Delsarte–Yudin and Cohn–Woo three-point bounds for 43 particles on the sphere S³ with the logarithmic repulsion −ln r

N = 43 classical particles lie on the unit sphere in ℝ⁴, and r is the chord between two. The energy E sums −ln r over all 903 pairs, and E₀ is its minimum.

Bounds are rounded outwards (lower ones down, upper ones up). The percentages that pairs and triples leave or close come from the printed bounds.

With t = x·y = 1 − r²/2, a pair has f(t) = −½ ln(2 − 2t). The zonal polynomials of S³ are P₁ = t, P₂ = (4t² − 1)/3, P₃ = 2t³ − t, P₄ = (16t⁴ − 12t² + 1)/5, P₅ = (16t⁵ − 16t³ + 3t)/3, P₆ = (64t⁶ − 80t⁴ + 24t² − 1)/7, … By the addition theorem, each structure factor S_k = 1 + (2/43) Σ_pairs P_k(t) is a sum of squares. For h = Σ c_k P_k,
E = 924.5 c₀ − 21.5 h(1) + Σ_pairs (f − h) + 21.5 Σ_(k≥1) c_k S_k,
so E₀ ≥ 924.5 c₀ − 21.5 h(1) if h ≤ f and c₁, c₂, … ≥ 0.

Where should h touch f? The uniform moments are ⟨t^j⟩ = 0, 1/4, 0, 1/8, 0, 5/64, 0, 7/128, … If S₁ to S_m vanished, a particle's 42 partners would have Σ t^j = 43⟨t^j⟩ − 1 = −1, 39/4, −1, 35/8, −1, 151/64, −1, 173/128, … up to j = m. Rule m, the Gauss or Radau quadrature for these sums, puts w partners at each root t of a polynomial. As f's derivatives are nonnegative, its Hermite interpolant there is an h ≤ f. Each has c_k ≥ 0, and proves E₀ ≥ 21.5 Σ w f. The last column is the rule's own 1 + Σ w P_(m+1)(t), which no real configuration can make negative. All entries are calculated from the unrounded t and w.
m | polynomial | t (w) | f(t) | lower bound | S_(m+1)
1 | 42t + 1 | −0.024 (42) | −0.3583 | −323.6 | −13
2 | (t + 1)(164t − 35) | −1 (8.21), 0.213 (33.79) | −0.6931, −0.2265 | −287.0 | −14
3 | 152t² + 12t − 35 | −0.521 (20.32), 0.442 (21.68) | −0.5562, −0.05487 | −268.56 | −6.6
4 | (t + 1)(210t² − 46t − 35) | −1 (2.82), −0.313 (22.51), 0.532 (16.67) | −0.6931, −0.4828, 0.03329 | −263.78 | −6.3
5 | 58t³ + 12t² − 25t − 2 | −0.732 (9.51), −0.078 (20.01), 0.603 (12.48) | −0.6211, −0.3842, 0.1152 | −261.395 | −2.8
6 | (t + 1)(368t³ − 18t² − 138t + 3) | −1 (1.14), −0.599 (11.92), 0.022 (17.94), 0.627 (11) | −0.6931, −0.5814, −0.3356, 0.1460 | −260.873 | −0.88
7 | 208t⁴ + 160t³ − 96t² − 60t + 3 | −0.909 (2.49), −0.538 (11.71), 0.047 (17.07), 0.631 (10.73) | −0.6697, −0.5618, −0.3226, 0.1514 | −260.813 | 4.4
At m = 8, the rule has a root outside (−1, 1). Rule 7 has S₉ = 3.8, S₁₀ = −2.6, S₁₁ = 0.19, S₁₂ = 1.4, S₁₃ = 0.74. Imposing S_k ≥ 0 up to k = 24 gives −260.790.

For an explicit h of degree 5, round the nodes to −0.7, −0.7, −0.1, −0.1, 0.6, 0.6 (doubled where h is tangent). Calculated unrounded and shown to 6 decimals, f's divided differences are
order 0: −0.611888, −0.611888, −0.394229, −0.394229, 0.111572, 0.111572
order 1: 0.294118, 0.362765, 0.454545, 0.722572, 1.25
order 2: 0.114412, 0.152967, 0.382895, 0.753468
order 3: 0.064258, 0.176868, 0.52939
order 4: 0.086623, 0.271171
order 5: 0.141961
h = −0.611888 + 0.294118(t + 0.7) + 0.114412(t + 0.7)² + 0.064258(t + 0.7)²(t + 0.1) + 0.086623(t + 0.7)²(t + 0.1)² + 0.141961(t + 0.7)²(t + 0.1)²(t − 0.6)
= −0.346788 + 0.495635t + 0.227827t² + 0.177301t³ + 0.228583t⁴ + 0.141961t⁵
= −0.261258 + 0.628649 P₁ + 0.299449 P₂ + 0.159631 P₃ + 0.071432 P₄ + 0.026618 P₅.
Here f − h = (t + 0.7)²(t + 0.1)²(t − 0.6)² f⁽⁶⁾(ξ)/720 ≥ 0, h(1) = 0.92452 and E₀ ≥ −261.42.

Could real particles follow rule 7? Call its shells A, B, C, D. The polynomials ℓ_a = Σ ℓ_ak P_k that are 1 on shell a and 0 on the others are 0.0348 − 0.303 P₁ + 0.1918 P₂ − 0.9179 P₃, 0.3341 − 0.3393 P₁ + 0.6847 P₂ + 1.9746 P₃, 0.3196 − 0.235 P₁ − 1.8763 P₂ − 1.5329 P₃, 0.3115 + 0.8772 P₁ + 0.9998 P₂ + 0.4761 P₃. Sums of their products would be uniform averages, so a pair in shell c, at t, would carry 43 Σ ℓ_ak ℓ_bk P_k(t)/n_k − ℓ_a(1)δ_bc − ℓ_b(1)δ_ac triangles with the other sides a and b, where n_k = 1, 4, 9, 16 counts harmonics. The table uses the unrounded t and ℓ, and takes each triangle on one of its sides.
ab on c | Gram determinant | count
AA on A | −2.976 | −0.06
AB on A | −1.829 | 0.204
AC on A | −0.576 | −0.448
AD on A | −0.007 | 1.795
BB on A | −0.931 | −0.803
BC on A | −0.071 | 3.914
BD on A | 0.104 | 8.397
CC on A | 0.166 | 13.025
CD on A | −0.279 | 0.578
DD on A | −1.343 | −0.04
BB on B | −0.18 | 1.317
BC on B | 0.446 | 5.289
BD on B | 0.388 | 4.276
CC on B | 0.704 | 6.391
CD on B | 0.279 | 4.557
DD on B | −0.513 | 0.11
CC on C | 0.994 | 5.219
CD on C | 0.601 | 4.566
DD on C | 0.24 | 2.953
DD on D | 0.309 | 4.921
The count is negative for AA on A, AC on A, BB on A and DD on A. The count is positive, although a negative determinant forbids the triangle, for AB on A, AD on A, BC on A, CD on A, BB on B and DD on B.

For three distinct particles x, y, z let u = x·y, v = x·z, p = y·z − uv and q = (1 − u²)(1 − v²). The zonal polynomials of the azimuths about x become Q₀ = 1, Q₁ = p, Q₂ = (3p² − q)/2, Q₃ = (5p³ − 3pq)/2, Q₄ = (35p⁴ − 30p²q + 3q²)/8, Q₅ = (63p⁵ − 70p³q + 15pq²)/8, … Averaged over triples, M_k[i, j] = 41⟨u^i v^j Q_k⟩ + ⟨u^(i+j) (1 − u²)^k⟩ is positive semidefinite, by the same addition theorem, and the Gram determinant requires q ≥ p². A semidefinite program adds this up to total degree D, and interval arithmetic verifies its bound.
D | moments | nearest shells t (w) with w > 0.06, uncertified | lower bound | seconds
14 | 146 | …, −0.51 (3.2), −0.15 (6.8), 0.1 (12.3), 0.61 (1.8), 0.64 (8.8) | −260.787 | 3.4
16 | 203 | …, −0.11 (8.7), 0.11 (9.5), 0.27 (0.9), 0.63 (8.8), 0.66 (1.6) | −260.768 | 11

The best of 1000 numerical descents has, numerically, 11 kinds of site, with t from −1 to 0.680. Its verified energy gives −260.768 ≤ E₀ ≤ −260.656. Random positions average −225.75, so the correlation energy (the amount that the upper bound saves) is 34.91. Pairs alone leave 0.38% of the correlation energy. Triples close 2.2% of that at D = 14 and 16.4% at D = 16, leaving 0.32%.

At D = 16 the gain over pairs (uncertified) falls to 94% without q ≥ p², 28% without M₁, 59% without M₂, 62% without M₃ and 93% without M₅. It stays above 95% without any one of M₀ and M₄. These tests don't cover the other constraints. S₁ to S₁₀ are 0, 0, 0, 0.00012, 0, 0.00099, 0.051, 5.3, 0.85, 0.42 in the relaxed optimum (where 0 means under 10⁻⁴) and 0, 1.2×10⁻⁸, 7.1×10⁻⁵, 0.015, 0.0011, 0.043, 0.30, 5.0, 0.35, 0.89 in the trial. On the trial, the certificate's slack comes from penalized triangles (51%), M₂ (25%), M₄ (8%), M₃ (8%) and smaller terms (8%). No pair's slack can exceed the gap, so interval bounds on it show that a ground state has every r ≥ 0.29.